The Neumann gap of a polyomino of 15 squares

· · A · · ·
· · B · C D
· E F G H I
· · J · · K
L M N O · ·

With ∂ψ/∂n = 0 on the boundary of these 15 unit squares, the continuum −∇² has λ₁ = 0. Bound λ₂. How good are the upper bounds from its area and moments?

Bounds are rounded outwards (lower ones down, upper ones up). Widths and ratios come from the printed bounds.

Let m be the mean of ψ on a square. Over adjacent pairs, Σ(m − m′)² ≤ ∫|∇ψ|², and the variance within the squares is at most ∫|∇ψ|²/π². Adding the variances between and within them gives 1/λ₂ ≤ 1/a + 1/π², where a is the gap of the squares' graph Laplacian.

Dropping DI leaves a tree. Join every pair of squares by its path. By Cauchy–Schwarz, 15/a is at most the largest total length of the paths through one link.

link | smaller side | sizes | each side's summed distances to it | total length
FG | CDGHIK | 6, 9 | 11, 17 | 6×9 + 9×11 + 6×17 = 255
GH | CDHIK | 5, 10 | 6, 26 | 5×10 + 10×6 + 5×26 = 240
FJ | JLMNO | 5, 10 | 8, 21 | 5×10 + 10×8 + 5×21 = 235
JN | LMNO | 4, 11 | 4, 31 | 4×11 + 11×4 + 4×31 = 212
MN | LM | 2, 13 | 1, 43 | 2×13 + 13×1 + 2×43 = 125
CH | CD | 2, 13 | 1, 39 | 2×13 + 13×1 + 2×39 = 117
HI | IK | 2, 13 | 1, 39 | 2×13 + 13×1 + 2×39 = 117
BF | AB | 2, 13 | 1, 31 | 2×13 + 13×1 + 2×31 = 101
LM | L | 1, 14 | 0, 56 | 14 + 56 = 70
CD | D | 1, 14 | 0, 52 | 14 + 52 = 66
IK | K | 1, 14 | 0, 52 | 14 + 52 = 66
NO | O | 1, 14 | 0, 45 | 14 + 45 = 59
AB | A | 1, 14 | 0, 44 | 14 + 44 = 58
EF | E | 1, 14 | 0, 33 | 14 + 33 = 47

So a ≥ 1/17 and λ₂ ≥ 0.0584. The full Laplacian has the diagonal (1, 2, 2, 2, 1, 4, 2, 3, 3, 2, 1, 1, 2, 3, 1). With 0.089 taken off it, the pivots are 0.911, 0.813, 1.91, 1.39, 0.911, 1.58, 1.28, 1.41, 0.844, 0.520, −0.901, 0.911, 0.813, 1.10, 0.00014. Only K's is negative, so a > 0.089 and λ₂ ≥ 0.0882. From above, try a bilinear ψ with these corner values:

  ·   ·   2   2   ·   ·   ·
  ·   ·   2   2 −18 −19 −20
  ·   6   4   0 −13 −19 −21
  ·   5   7   3 −11 −20 −22
 24  23  16  16  18 −23 −22
 24  22  20  18  18   ·   ·

Summed from A to O, ∫|∇ψ|² = (0 + 40 + 136 + 16 + 22 + 150 + 1132 + 348 + 30 + 766 + 24 + 16 + 160 + 64 + 16)/6 = 1460/3, ∫ψ² = (144 + 160 + 10774 + 14050 + 1096 + 516 + 1558 + 9102 + 15144 + 4348 + 17040 + 19468 + 14836 + 11056 + 11032)/36 = 32581/9 and ∫ψ = 7/4. Without its mean, ψ gives λ₂ ≤ 0.135. On triangles of diameter h, Crouzeix–Raviart elements with Liu's correction, and conforming linear ones, give these lower and upper bounds:

h | edges | lower | upper | width/upper | time
1 | 105 | 0.100 | 0.136 | 26% | 6 ms
1/2 | 390 | 0.108 | 0.123 | 12% | 10 ms
1/4 | 1500 | 0.1126 | 0.1181 | 4.7% | 20 ms
1/8 | 5880 | 0.1141 | 0.1164 | 2.0% | 0.2 s (also bounding λ₃ to λ₆)

From the picture's lower left corner, the centroid is (97/30, 13/6), the variances of x and y are 2171/900 and 59/36, and their covariance is 29/45. So 2x + y, less its mean, gives λ₂ ≤ 0.361, which is 3.1 times the table's 0.1164. The disc of equal area (Szegő–Weinberger) gives 1.8412²π/15 ≤ 0.711, or 6.1 times.